A ring of 16 squares around 1/10 of a flux quantum

· · A · · · ·
B C D E F G H
I J ○ ○ ○ K ·
· L M N O P ·

A flux f = 1/10 threads the hole ○, and the lettered unit squares are field-free, with Neumann walls. Bound the lowest eigenvalue λ₁ of the continuum magnetic Laplacian.

Bounds, including those on the difference between two levels, are rounded outwards (lower ones down, upper ones up). Gaps and that difference come from the printed bounds.

For an upper bound, let ψ have constant modulus, and let its phase change only across the strips from the hole to the outside: E, F, K, M, N and O of length 1; AD and IJ of length 2. They add like resistors, to Σ1/length = 7, so λ₁ ≤ (π/5)²/(16×7) ≤ 0.00353.

From below, split ψ into its means on the squares and a remainder, which costs at least π². That gives 1/λ₁ ≤ 1/a + 1/π², where a is the lowest level of the squares' graph Laplacian, with the phase π/5 on LM. Less 0.00209, that matrix has these Gaussian pivots:

square | neighbours | diagonal | pivot
A | D | 0.99791 | 0.998
B | C I | 1.99791 | 1.998
C | B D J | 2.99791 | 2.497
D | A C E | 2.99791 | 1.595
E | D F | 1.99791 | 1.371
F | E G | 1.99791 | 1.269
G | F H K | 2.99791 | 2.210
H | G | 0.99791 | 0.545
I | B J | 1.99791 | 1.349
J | C I L | 2.99791 | 1.164
K | G P | 1.99791 | 1.140
L | J M | 1.99791 | 1.118
M | L N | 1.99791 | 1.104
N | M O | 1.99791 | 1.092
O | N P | 1.99791 | 1.082
P | K O | 1.99791 | 0.00011

All 16 are positive, so a > 0.00209 and λ₁ ≥ 0.00208. On Crouzeix–Raviart triangles of diameter h:

h | edges | Liu's bound | linear Ritz | gap/Ritz | time
1 | 111 | 0.00227 | 0.00277 | 18% | 10 ms
1/2 | 414 | 0.00240 | 0.00261 | 8.0% | 20 ms
1/4 | 1596 | 0.002463 | 0.002544 | 3.2% | 40 ms
1/8 | 6264 | 0.002486 | 0.002519 | 1.3% | 0.2 s

Given Liu's bound on a higher level, Lehmann–Goerisch with quartic elements encloses two.

f | graph bound | given | λ₁ | λ₂ | strips' bound
1/12 | 0.00144 | λ₃ ≥ 0.321 | 0.001738 to 0.001739 | 0.1812 to 0.1813 | π²/4032 ≤ 0.00245
1/10 | 0.00208 | λ₃ ≥ 0.325 | 0.002502 to 0.002503 | 0.1775 to 0.1776 | π²/2800 ≤ 0.00353
1/6 | 0.00579 | λ₃ ≥ 0.348 | 0.006931 to 0.006933 | 0.1596 to 0.1597 | π²/1008 ≤ 0.00980
1/4 | 0.0128 | λ₃ ≥ 0.382 | 0.01550 to 0.01551 | 0.1343 to 0.1344 | π²/448 ≤ 0.0221
1/3 | 0.0227 | λ₃ ≥ 0.417 | 0.02724 to 0.02725 | 0.1092 to 0.1093 | π²/252 ≤ 0.0392
5/12 | 0.0345 | λ₃ ≥ 0.448 | 0.04149 to 0.04150 | 0.08659 to 0.08661 | 25π²/4032 ≤ 0.0612
1/2 | 0.0434 | λ₃ ≥ 0.463 | 0.05218 to 0.05220 | 0.07305 to 0.07306 | π²/112 ≤ 0.0882

At f = 1/2 they avoid crossing by 0.0208 to 0.0209, and the lower quartic state has these probabilities, in percent and uncertified:

   ·    · 11.0    ·    ·    ·    ·
11.6 11.1 10.3  8.1  5.2  3.1  3.0
11.1  9.9    ○    ○    ○  1.3    ·
   ·  7.6  4.6  1.7  0.2  0.2    ·